Onsager's lower bound for Au⁴³⁺

Au⁴³⁺ (krypton-like gold) has 36 electrons and a fixed nucleus, with H = Σᵢ(−½∇ᵢ² − 79/rᵢ) + W (continuum, nonrelativistic, atomic units), where W sums 1/rᵢⱼ over 630 pairs. Bound its lowest energy E by replacing W with a one-electron potential.

Bounds are rounded outwards (lower ones down, upper ones up). Gaps and percentages come from the printed numbers.

The Hartree–Fock determinant [Ar] 3d¹⁰ 4s² 4p⁶ ¹S gives E ≤ −16654. Its repulsion, 3289, is a spherical Hartree energy of 3547 less X = 258 for exchange and self-interaction. Dropping W leaves hydrogenic shells with 2, 8, 18 and 8 electrons, so E ≥ −79²(2/2 + 8/8 + 18/18 + 8/32) ≥ −20284.

Smear each electron into a unit cloud ∝ exp(−|x − xᵢ|²/s²). By Newton's theorem two clouds repel by at most 1/rᵢⱼ, and the 36 clouds minus any screening charge σ have positive Coulomb energy, a square that we drop. If σ is a sum of Gaussians with charges q and radii a,

W ≥ Σᵢu(rᵢ) − D,  u(r) = Σq erf(r/√(a² + s²))/r − 1/(√(2π)s),  D = ΣΣqq′/√(π(a² + a′²)).

The electrons are now independent, so E is at least the sum of the 36 lowest levels of −½∇² − 79/r + u, less D. One Gaussian, with q = 32.2, a = 0.13 and s = 0.042, makes u = 32.2 erf(r/√0.018664)/r − 1/(0.042√(2π)) and D = 32.2²/(0.13√(2π)) ≤ 3181.85. Sturm counts bound the levels from below, per electron: 1s² −2866.30, 2s² −551.66, 2p⁶ −544.29, 3s² −187.61, 3p⁶ −180.21, 3d¹⁰ −162.92, 4s² −98.68, 4p⁶ −95.42, so E ≥ −13957.22 − 3181.85 ≥ −17140.

Mean radii run from 0.019 to 0.40, so let each electron take, at each r, the allowed s that makes u largest. Each row refits the parameters (the first four rows start from the later ones), and its gap is measured from −16654.

Gaussians in σ | total charge | allowed widths | E ≥ | gap | gap/X | seconds
1 | 32.2 | 0.042 | −17140 | 486 | 1.88 | 0.5
4 | 35.97 | 0.037 | −17059 | 405 | 1.57 | 0.4
4 | 36 | 0.023, 0.063 | −16955 | 301 | 1.17 | 0.4
4 | 36.24 | 0.021, 0.046, 0.1 | −16929 | 275 | 1.07 | 0.7
1 | 31.1 | all | −17042 | 388 | 1.50 | 0.3
2 | 34.1 | all | −16911 | 257 | 0.996 | 0.4
3 | 35.8 | all | −16899 | 245 | 0.950 | 1
4 | 35.9 | all | −16897 | 243 | 0.942 | 2

Of the first row's gap, more Gaussians alone remove 17%, free widths alone 20%, and both 50%.

With the single width 0.037, (q, a) = (0.97, 0.039), (5.2, 0.054), (17.1, 0.13), (12.7, 0.3) gives D ≤ 3297.24 and, per electron, the lower bounds 1s² −2836.56, 2s² −543.31, 2p⁶ −531.47, 3s² −186.61, 3p⁶ −179.33, 3d¹⁰ −163.36, 4s² −93.68, 4p⁶ −90.37, so E ≥ −13760.94 − 3297.24 ≥ −17059.

The last row's (q, a) = (1.6, 0.018), (5.9, 0.051), (17.4, 0.14), (11, 0.33) gives D ≤ 3416.90 (the unrounded sum of self-energies near 56.7, 272, 863, 146 and cross terms near 197, 223, 60.1, 777, 219, 602). At a few radii, with one term for each Gaussian and the smeared electron's self-energy last, adding the terms as rounded:

r | best s | u(r) | screened charge 79 − ru
0.01 | 0.013 | 76 + 125 + 139 + 38 − 31 = 347 | 75.5
0.02 | 0.015 | 62 + 120 + 139 + 38 − 27 = 332 | 72.4
0.05 | 0.024 | 31.4 + 93.3 + 132.7 + 37.2 − 16.6 = 278.0 | 65.1
0.1 | 0.039 | 16.0 + 57.4 + 116.5 + 36.3 − 10.2 = 216.0 | 57.4
0.2 | 0.068 | 8.0 + 29.5 + 81.0 + 32.9 − 5.9 = 145.5 | 49.9
0.5 | 0.19 | 3.20 + 11.80 + 34.70 + 20.61 − 2.10 = 68.21 | 44.9
1 | 0.43 | 1.60 + 5.89 + 17.37 + 10.90 − 0.93 = 34.83 | 44.2

Its lowest levels, beside those of the bare nucleus:

subshell | electrons | −79²/2n² | level ≥ | running sum
1s | 2 | −3121 | −2788.97 | −5577.94
2s | 2 | −780 | −535.26 | −6648.46
2p | 6 | −780 | −519.36 | −9764.62
3s | 2 | −347 | −183.11 | −10130.84
3p | 6 | −347 | −175.62 | −11184.56
3d | 10 | −347 | −161.60 | −12800.56
4s | 2 | −195 | −87.42 | −12975.40
4p | 6 | −195 | −84.05 | −13479.70

So E ≥ −13479.70 − 3416.90 ≥ −16897, and the gap of 243 is 1.5% of the upper bound's size and 7.4% of the repulsion. Deleting each Gaussian in turn, without refitting, costs 52, 302, 930 and 150.

Evaluating each step in the determinant splits the gap (uncertified):

source | first row | last row
smearing | 230.4 | 107.1
square: clouds about their mean | 173.5 | 133.2
square: that mean minus σ | 71.9 | 0.2
the rest: orbital relaxation, mesh and rounding | 10.2 | 2.5

The hole energy, u minus the potential of σ, stands in for exchange. Per electron:

orbital | ⟨r⟩ | s there | exchange | hole energy | ratio
1s | 0.019 | 0.015 | −27.7 | −42.3 | 1.5
2s | 0.081 | 0.034 | −11.3 | −19.7 | 1.7
2p | 0.068 | 0.030 | −11.2 | −21.9 | 2.0
3s | 0.20 | 0.068 | −5.53 | −10.0 | 1.8
3p | 0.19 | 0.065 | −5.39 | −10.6 | 2.0
3d | 0.17 | 0.059 | −5.14 | −11.2 | 2.2
4s | 0.40 | 0.15 | −2.47 | −5.01 | 2.0
4p | 0.39 | 0.14 | −2.17 | −5.13 | 2.4

Summed over the determinant's electrons, hole energies overshoot exchange by 29, 81, 101 and 23 in shells n = 1, 2, 3 and 4. The gap is 3.0 times the 4p orbital's binding energy, 82.1.